Inner projections for two particles in a two-dimensional trap, with softened dipolar repulsion

Two particles in ℝ² have H = ½(p₁² + p₂² + r₁² + r₂²) + V in oscillator units, with V = 10/(1 + r³) at distance r. E is the lowest level with relative angular momentum 2 (as for bosons) and an unexcited centre of mass.

Bounds are rounded outwards (lower ones down, upper ones up). Gaps come from the printed numbers.

Write the state as f(r) times the free r² exp(−r²/4). On f, H = 4 + K + V, and means ⟨…⟩ have the weight r⁵ exp(−r²/2). Here Krᵏ = k rᵏ − k(k + 4) rᵏ⁻², so Kr² = −12 + 2r² and Kr³ = −21r + 3r³. Its levels are 0, 2, 4, … ⟨Krᵏ⟩ = 0 and ⟨r⟩ = μ = (15/8)√(π/2) ≈ 2.349964 give ⟨r²⟩ = 6, ⟨r³⟩ = 7μ, ⟨r⁴⟩ = 48, ⟨r⁵⟩ = 63μ, ⟨r⁶⟩ = 480, ⟨r⁷⟩ = 693μ, ⟨r⁸⟩ = 5760 and ⟨r⁹⟩ = 9009μ.

Schwarz's inequality gives V ≥ |g⟩⟨g|/⟨g²/V⟩ for any g. Choosing g = (K − ε)f makes this weaker repulsion solvable: it lifts as many of K's levels above ε as the quadratic form G = ⟨fg⟩ + ⟨g²/V⟩ has negative directions. Try f = 1, with Kf = 0 and 1/V = (1 + r³)/10:
⟨(1 + r³)f²⟩ = ⟨1 + r³⟩ = 1 + 7μ.
So G ≈ 1.7450ε² − ε, negative from 0 to 0.573. Hence E − 4 ≥ 0.573.

At ε = 0.823, one level must be lifted:
f = 1 + 0.4r² − 0.045r³
g = −5.623 + 0.945r + 0.4708r² − 0.097965r³
⟨fg⟩ ≈ ⟨−5.623 + 0.945r − 1.7784r² + 0.53307r³ + 0.145795r⁴ − 0.060372r⁵ + 0.004408425r⁶⟩ ≈ −5.12755
⟨g²/V⟩ ≈ ⟨3.1618129 − 1.062747r − 0.44015918r² + 3.3609655r³ − 1.0590971r⁴ − 0.44938356r⁵ + 0.20011235r⁶ + 0.003649879r⁷ − 0.0092243844r⁸ + 0.00095971412r⁹⟩ ≈ 5.12693.
G ≈ −0.00062 < 0, so E − 4 ≥ 0.823. Bazley's projection on 1, 2, 4, 8 and 16 of K's eigenfunctions gives 0.573, 0.766, 0.8262, 0.83290 and 0.8330423.

Building f from the first n of 1, r², r³, …, with Rayleigh–Ritz in the same, encloses E − 4. Gaps are relative to V's shift of this level, about 0.833.
n | lower | upper | gap | time
2 | 0.766 | 0.850 | 10% | 9 ms
3 | 0.823 | 0.835 | 1.4% | 10 ms
4 | 0.8320 | 0.8331 | 0.13% | 10 ms
6 | 0.832976 | 0.833063 | 0.010% | 20 ms
8 | 0.833030 | 0.833053 | 0.0028% | 30 ms
12 | 0.83305137 | 0.83305192 | 6.6×10⁻⁵% | 70 ms
16 | 0.833051880 | 0.833051891 | 1.3×10⁻⁶% | 0.12 s
So 4.833051880 ≤ E ≤ 4.833051891.